Weighted clusters for a compass–Γ-type model on the bilayer square lattice, K = (1, 1), Γ = 0.5

Spins 1/2 with Pauli matrices σ = (X, Y, Z) sit on the infinite bilayer square lattice. Its 2D cell has two sites (A1, A2), and A1(1,0) is A1 shifted by (1,0) cells. Each cell's five bonds form two symmetry classes:
class 1, K₁ = 1: x-bonds A1–A1(1,0), A2–A2(0,1); y-bonds A1–A1(0,1), A2–A2(1,0) (in a layer, making separate nets)
class 2, K₂ = 1: z-bond A1–A2 (rungs, making dimers)
H = Σ K σᵞᵢσᵞⱼ + Γ Σ (σᵅᵢσᵝⱼ + σᵝᵢσᵅⱼ) counts each bond once, with Γ = 0.5. Here γ is the bond's own axis, and α and β are the other two. Bound the ground-state energy per site, e.

Bounds are rounded outwards (lower ones down, upper ones up). Gaps and percentages come from the printed numbers.

Let k₁, k₂ be the means of ⟨σᵞσᵞ⟩ over each class and g₁, g₂ those of ⟨σᵅσᵝ + σᵝσᵅ⟩ over each class. Then e = 2k₁ + 0.5 k₂ + g₁ + 0.25 g₂. A symmetry that permutes the bonds' axes permutes X, Y and Z with them, by a rotation that includes time reversal if the permutation is odd. One bond is diagonal in Bell states, with levels −1, −1, 0, 2. Term by term, e ≥ −(5/2) × 1 = −2.5000.

Any state bounds e from above. These repeat a unit along the given cell vectors, perhaps with commuting or disjoint gates on top, so that interval arithmetic can evaluate them on the infinite lattice.
optimized unit | repeated by | e ≤
four unentangled spins | (1,1) (1,−1) | −1.6753
four spins with 10 commuting gates exp(−iθSᶻSᶻ), one a bond, in local axes | (1,1) (1,−1) | −1.7005
one 16-site cluster | (2,2) (2,−2) | −1.6946
one 16-site cluster joined by four 4-site gates | (2,2) (2,−2) | −1.7021

For Anderson's cluster bound, spread one cell's total couplings, 4 for k₁, 1 for k₂, 2 for g₁ and 0.5 for g₂, over the matching terms in a cluster, to make an operator W. Averaged over its symmetry copies, ⟨W⟩ = 2e in the ground state, so e ≥ λ/2 for its lowest eigenvalue λ. The weights can be tuned, and other terms added with weights that cancel over equivalent places, since neither changes that average. These are five of 31 clusters tried with tuned weights, each the best trade-off of bound and simplicity in its size range, except IV, picked as a weaker contrast:
I, a class-1 square with one of its twelve neighbours: A1, A1(1,0), A1(1,1), A1(0,1), A2(0,1)
II, a class-1 square with three of its twelve neighbours: A1, A1(1,0), A1(1,1), A1(0,1), A2(0,1), A2, A2(1,1)
III, a class-1 square with four of its twelve neighbours: A1, A1(1,0), A1(1,1), A1(0,1), A2, A2(1,0), A2(0,1), A2(1,1)
IV, a square with four of its twelve neighbours: A1, A2, A2(1,0), A1(1,0), A1(−1,0), A2(−1,0), A1(2,0), A2(2,0)
V, a class-1 square with six of its twelve neighbours: A1, A1(1,0), A1(1,1), A1(0,1), A2(0,1), A2(1,0), A2, A2(1,1), A1(−1,0), A1(1,2)

The table has certified lower bounds on e, with the number of free weights in brackets. The gap is from a row's best bound to the best trial state's energy, relative to that energy's magnitude, 1.7021.
cluster | sites | bonds by class | equal weights | tuned weights | added pair terms | added four-site terms | gap | seconds
I | 5 | 4+1 | −1.8542 | −1.8097 (2) | −1.7742 (25) | −1.7696 (52) | 4.0% | 0.4
II | 7 | 6+3 | −1.7986 | −1.7694 (6) | −1.7565 (78)* | not run | 3.2% | 12
III | 8 | 8+4 | −1.7562 | none free | none free | none free | 3.2% | 0.2
IV | 8 | 6+4 | −2.2590 | −2.2579 (4) | −2.0712 (34) | not run | 22% | 2
V | 10 | 10+4 | −1.7936 | −1.7458 (12) | not run | not run | 2.6% | 6
A * marks a search that stopped early. On V, tuned weights close 52% of the gap from −1.7936. The 7 sites of II beat the 8 of IV by 0.3147.

Number the sites of III from 1 to 8. Equal weights put 0.5 for k₁ on 1–2, 1–4, 2–3, 3–4, 5–6, 5–7, 6–8, 7–8; 0.25 for k₂ on 1–5, 2–6, 3–8, 4–7; 0.25 for g₁ on 1–2, 1–4, 2–3, 3–4, 5–6, 5–7, 6–8, 7–8; 0.125 for g₂ on 1–5, 2–6, 3–8, 4–7. Interval Cholesky factorization proves W ≥ −3.5123, so e ≥ −1.7562.

The best lower bound is the table's entry for V with tuned weights, whose certificate isn't printed. So −1.7458 ≤ e ≤ −1.7021, which is 0.0268 to 0.0705 below the unentangled state's −1.6753. Diagonalizing 16 sites with periods (2,2) (2,−2) gives an uncertified −1.7064.
uncertified mean | optimum of cluster V | best trial state | difference × coefficient in e
k₁ | −0.4834 | −0.4024 | 0.1620
k₂ | −0.2954 | −0.3103 | −0.0075
g₁ | −0.4698 | −0.5735 | −0.1037
g₂ | −0.6456 | −0.6749 | −0.0073
The last column adds up to 0.0435, which differs from cluster V's gap of 0.0437 owing to rounding.

Reusing cluster III, without added terms, at other values of Γ gives these bounds, beside its uncertified means:
Γ | e ≥ | k₁ | k₂ | g₁ | g₂
−0.1 | −1.5058 | −0.67 | −0.33 | 0.03 | 0.12
0.1 | −1.5065 | −0.66 | −0.33 | −0.04 | −0.13
0.3 | −1.5755 | −0.62 | −0.29 | −0.20 | −0.42
0.7 | −2.0248 | −0.42 | −0.32 | −0.57 | −0.67
0.9 | −2.3357 | −0.36 | −0.33 | −0.64 | −0.67
1.3 | −3.0166 | −0.27 | −0.34 | −0.72 | −0.65
Used as a trial state at another Γ, the original ground state has energy e + (2g₁ + 0.5 g₂)(Γ − 0.5), which can't be below that row's bound. Since e ≤ −1.7021, Γ = 0.9 gives 2g₁ + 0.5 g₂ ≥ (−2.3357 + 1.7021)/0.4 ≥ −1.584 and Γ = 0.3 gives 2g₁ + 0.5 g₂ ≤ (−1.5755 + 1.7021)/(−0.2) ≤ −0.633.